A Delsarte–Yudin test of an extended cyclic code of length 13 and dimension 3 over GF(5) as a ground state of 1/(r² + 2) on S⁵¹

N = 125 classical particles lie on the unit sphere in ℝ⁵², and r is the chord between two. The energy E sums 1/(r² + 2) over all 7750 pairs, and E₀ is its minimum. The candidate is the sequences of length 12 over GF(5) that obey the linear recurrence with characteristic polynomial z³ + 2z² + z + 1, each followed by its sum, with each symbol replaced by a vertex of a regular simplex in ℝ⁴ centred at 0 and the whole vector normalized.

Bounds are rounded outwards (lower ones down, upper ones up). Unlike other decimals, differences from a bound (also as percentages) use its printed value.

Words that differ in w places have the inner product 1 − (5/52)w. The code is linear, and listing it gives each word's partners as 12 at w = 8, 48 at w = 10, 48 at w = 11, 12 at w = 12, 4 at w = 13.

With t = x·y = 1 − r²/2, a pair has f(t) = 1/(4 − 2t). The zonal polynomials of S⁵¹ are P₁ = t, P₂ = (52t² − 1)/51, P₃ = (18t³ − t)/17, P₄ = (1008t⁴ − 108t² + 1)/901, … Decimals are calculated from unrounded values, and then rounded.
t | partners n | f | P₂ | P₃ | P₄
−1/4 | 4 | 2/9 | 3/68 | −1/544 | −29/14416
−2/13 | 12 | 13/56 | 1/221 | 194/37349 | −0.0011005
−3/52 | 48 | 26/107 | −43/2652 | 3813/1195168 | 0.00072331
1/26 | 48 | 13/51 | −4/221 | −329/149396 | 0.00093501
3/13 | 12 | 13/46 | 23/663 | −21/37349 | −0.0021007
So E/N = ½ Σ n f = 15.48238. The candidate's structure factors S_k = 1 + Σ n P_k are S₁ = 0, S₂ = 0, S₃ = 327375/298792, S₄ = 1.0331, so it's a 2-design. Any configuration's S_k are sums of squares, and for h = Σ c_k P_k,
2E/N = 125c₀ − h(1) + Σ n (f − h) + Σ_(k≥1) c_k S_k.
A bound needs h ≤ f and c₁, c₂, … ≥ 0.

In an ideal 3-design, the 124 partners would have Σt = −1, Σt² = 73/52, Σt³ = −1. Gauss quadrature puts them at the roots of 1248t² + 884t − 7, that is at −0.7162, 0.0078, with weights 2.72, 121.28. Let h touch f nearby. The divided differences of f at −2/3, −2/3, 0, 0 are
order 0: 3/16, 3/16, 1/4, 1/4
order 1: 9/128, 3/32, 1/8
order 2: 9/256, 3/64
order 3: 9/512
Newton's products expand as
t + 2/3 = 2/3 + P₁
(t + 2/3)² = 217/468 + (4/3) P₁ + (51/52) P₂
(t + 2/3)²t = 1/39 + (1/2) P₁ + (17/13) P₂ + (17/18) P₃
So h = 3343/13312 + (129/1024) P₁ + (765/13312) P₂ + (17/1024) P₃. The slack f − h = (9/512)(t + 2/3)²t²/(2 − t) is nonnegative on [−1, 1). Hence E₀/N ≥ (125c₀ − h(1))/2 = (125 × 3343/13312 − 231/512)/2, and
15.4698 ≤ E₀/N ≤ 15.4824.

These bounds differ by 0.0126, which is 14% of the 0.0932 saved over random positions. Of the slack, 1.4% comes from t = −1/4, 2.4% from t = −2/13, 2.0% from t = −3/52, 1.3% from t = 1/26, 20.4% from t = 3/13 and 72.5% from S₃.

Lower degrees give 15.437 (degree 1, contacts at −0.008) and 15.466 (degree 2, contacts at −1, 0.003).